A sum of squares for two coupled anharmonic coordinates

(a) A particle in two dimensions has H = −∇² + V with V = x²y²/2 + x²/2 + 4y² (ħ²/2m = 1). E₀ is its lowest energy. Enclose E₀ between a sum of squares and a Gaussian.
(b) As in (a), with V = 9x²y² + x²/2 + 4y².

Bounds are rounded outwards (lower ones down, upper ones up). Gaps and percentages come from the rounded numbers as printed.

(a) For any real vector field W, H = ΣAᵢ†Aᵢ + U with Aᵢ = ∂ᵢ + Wᵢ and U = V + div W − |W|². So E₀ ≥ min U.

W = (2x/3, 2y/3) has div W = 4/3 and |W|² = 4x²/9 + 4y²/9, so
  U = x²y²/2 + x²/18 + 32y²/9 + 4/3
and E₀ ≥ 4/3 > 1.333.

W = (7x/10, 2y) has div W = 27/10 and |W|² = 49x²/100 + 4y², so
  U = x²y²/2 + x²/100 + 27/10
and E₀ ≥ 27/10 = 2.7.

Upper bound. Let ψ² be Gaussian with variances (α, β) and mean 0, so that its kinetic energy is 1/(4α) + 1/(4β). Here ⟨V⟩ = αβ/2 + α/2 + 4β. With α = 3/4 and β = 1/4, E₀ ≤ (1/3 + 1) + (3/32 + 3/8 + 1) = 269/96 < 2.803.

So 2.700 ≤ E₀ ≤ 2.803, a gap of 3.7% of the zero-point energy. Numerically (uncertified) E₀ ≈ 2.7872. On the same scale the lower bounds 1.333 and 2.700 miss it by 52% and 3.1%, and the upper by 0.57%.

(b) W = (2x/3, 2y/3) has div W = 4/3 and |W|² = 4x²/9 + 4y²/9, so
  U = 9x²y² + x²/18 + 32y²/9 + 4/3
and E₀ ≥ 4/3 > 1.33.

W = (2x/3, 2y) has div W = 8/3 and |W|² = 4x²/9 + 4y², so
  U = 9x²y² + x²/18 + 8/3
and E₀ ≥ 8/3 > 2.66.

Upper bound. Here ⟨V⟩ = 9αβ + α/2 + 4β. With α = 1/3 and β = 1/6, E₀ ≤ (3/4 + 3/2) + (1/2 + 1/6 + 2/3) = 43/12 < 3.59.

So 2.66 ≤ E₀ ≤ 3.59, a gap of 27% of the zero-point energy. Numerically (uncertified) E₀ ≈ 3.498. On the same scale the lower bounds 1.33 and 2.66 miss it by 62% and 24%, and the upper by 2.6%.